When does a Dirac level dive? Critical couplings of the softened Coulomb field 1/√(r² + 0.01) in two dimensions

In the continuum in two dimensions (ħ = c = 1, unit mass), the radial Dirac equations are G′ + κG/r = (1 + E − V)F and F′ − κF/r = (1 − E + V)G. Here V = −ζf, with f = 1/√(r² + 0.01). For κ = −1/2, 1/2 and −3/2, bound the ζ at which the lowest level reaches the lower continuum, E = −1. Errors are relative to that ζ.

Bounds are rounded outwards (lower ones down, upper ones up). Errors come from the printed numbers.

At E = −1, eliminating F leaves the form ∫[(G′ + κG/r)²/(ζf) + (2 − ζf)G²] dr, which is positive until the level dives. Completing the square with any y(r) gives ζ ≥ inf L, where L = (2 + y′ − 2κy/r)/((1 + y²)f). Setting the form to zero for a trial G, with averages in G², gives ζ ≤ (1 + √(1 + PK))/P, with P = ⟨f⟩ and K = ⟨(G′/G + κ/r)²/f⟩. From a simple start, and with coefficients from convex optimization, each step adds the term that does best and can be rounded and proved in interval arithmetic, with near ties going to the shorter formula. A few of the others, picked by rank, are compared with it, using unrounded and uncertified optima. The tables give L at a few radii, the lower bound's error, and the time to round and prove it. Errors are measured from the middle of a validated node count's interval.

Take κ = −1/2.
1. With y = 0.7, L = (2 + 0.7/r)/(1.49f) ≥ 0.8, tightest at r ≈ 0.15.
2. Adding ln(1 + 10r) removes 94% of the error. That gain would be 98% as large with r/(0.5 + r) and 57% with r/(0.1 + r). The constant drops out. With y = 0.67 ln(1 + 10r), y′ + y/r = 0.67 ln(1 + 10r)/r + 6.7/(1 + 10r) and L ≥ 1.147, tightest at r ≈ 0.18.
3. Adding r/√(0.0004 + r²) removes 62% of the error. That gain would be 92% as large with ln(1 + 50r) and 4.4% with r e^(−2r). With y = 0.69 ln(1 + 10r) − 0.039r/√(0.0004 + r²), y′ + y/r = 0.69 ln(1 + 10r)/r + 6.9/(1 + 10r) − 3.9(1 + 1250r²)/(1 + 2500r²)^(3/2) and L ≥ 1.1613, tightest at r ≈ 0.14 and 0.52.
A node count gives 1.17011 < ζ < 1.17012.
step | L(0.02) | L(0.083) | L(0.21) | L(0.52) | L(1) | error | time
1 | 2.53 | 0.91 | 0.83 | 1.19 | 1.82 | 32% | 9 ms
2 | 1.376 | 1.177 | 1.148 | 1.153 | 1.183 | 2.0% | 50 ms
3 | 1.2092 | 1.1718 | 1.1637 | 1.1617 | 1.1811 | 0.75% | 0.1 s
G = √r e^(−3.2r) has P ≈ 4.12133 and K = ⟨3.2²/f⟩ ≈ 3.44090, so ζ ≤ 1.189 (1.6%).

Take κ = 1/2.
1. With y = −0.7, L = (2 + 0.7/r)/(1.49f) ≥ 0.8, tightest at r ≈ 0.15.
2. Adding 1/√r removes 90% of the error. That gain would be 93% as large with 1/(0.05 + r). With y = 1.1 − 0.73/√r, y′ − y/r = −1.1/r + 1.095/r^(3/2) and L ≥ 1.467, tightest at r ≈ 0.085 and 0.45.
3. Adding r/√(0.04 + r²) removes 69% of the error. That gain would be 73% as large with r/(0.0025 + r²). With y = 2.8 − 1.107/√r − 1.208r/√(0.04 + r²), y′ − y/r = −2.8/r + 1.6605/r^(3/2) + 151r²/(1 + 25r²)^(3/2) and L ≥ 1.519, tightest at r ≈ 0.053, 0.20 and 0.62.
A node count gives 1.54281 < ζ < 1.54282.
step | L(0.02) | L(0.075) | L(0.19) | L(0.48) | L(1) | error | time
1 | 2.53 | 0.95 | 0.82 | 1.14 | 1.82 | 48% | 10 ms
2 | 1.947 | 1.472 | 1.522 | 1.468 | 1.764 | 4.9% | 70 ms
3 | 1.666 | 1.529 | 1.520 | 1.528 | 1.597 | 1.5% | 0.2 s
G = r^(3/2) e^(−5.2r) has P ≈ 3.07233 and K = ⟨(2/r − 5.2)²/f⟩ ≈ 4.69310, so ζ ≤ 1.604 (4.0%). G = r³ e^(−14r^(1/3)) has P ≈ 2.81861 and K = ⟨(3.5/r − 14/(3r^(2/3)))²/f⟩ ≈ 3.64367, so ζ ≤ 1.5459 (0.20%).

Take κ = −3/2.
1. With y = 0.9, L = (2 + 2.7/r)/(1.81f) ≥ 1.9, tightest at r ≈ 0.24.
2. Adding 1/(0.5 + r) removes 91% of the error. That gain would be 93% as large with ln(1 + 5r). With y = 2.1 − 0.964/(0.5 + r), y′ + 3y/r = 6.3/r − 1.928(3 + 4r)/(r(1 + 2r)²) and L ≥ 2.169, tightest at r ≈ 0.16 and 0.70.
3. Adding r/(0.04 + r²) removes 81% of the error. That gain would be 77% as large with e^(−10r). With y = 2.063 − 1.026/(0.5 + r) + 0.0416r/(0.04 + r²), y′ + 3y/r = 6.189/r − 2.052(3 + 4r)/(r(1 + 2r)²) + 2.08(2 + 25r²)/(1 + 25r²)² and L ≥ 2.1898, tightest at r ≈ 0.11 and 0.44.
A node count gives 2.19453 < ζ < 2.19454.
step | L(0.06) | L(0.14) | L(0.28) | L(0.56) | L(1) | error | time
1 | 3.03 | 2.02 | 1.91 | 2.14 | 2.61 | 13% | 10 ms
2 | 2.448 | 2.172 | 2.186 | 2.173 | 2.188 | 1.2% | 50 ms
3 | 2.2046 | 2.1907 | 2.1899 | 2.1907 | 2.2264 | 0.22% | 0.2 s
G = r^(3/2) e^(−5.8r) has P ≈ 3.35855 and K = ⟨5.8²/f⟩ ≈ 12.2002, so ζ ≤ 2.227 (1.5%). G = r³ e^(−15r^(1/3)) has P ≈ 3.32521 and K = ⟨(1.5/r − 5/r^(2/3))²/f⟩ ≈ 11.6761, so ζ ≤ 2.1986 (0.19%).

The local and trial bounds alone prove that κ = −1/2 dives before κ = 1/2, and prove that κ = 1/2 dives before κ = −3/2.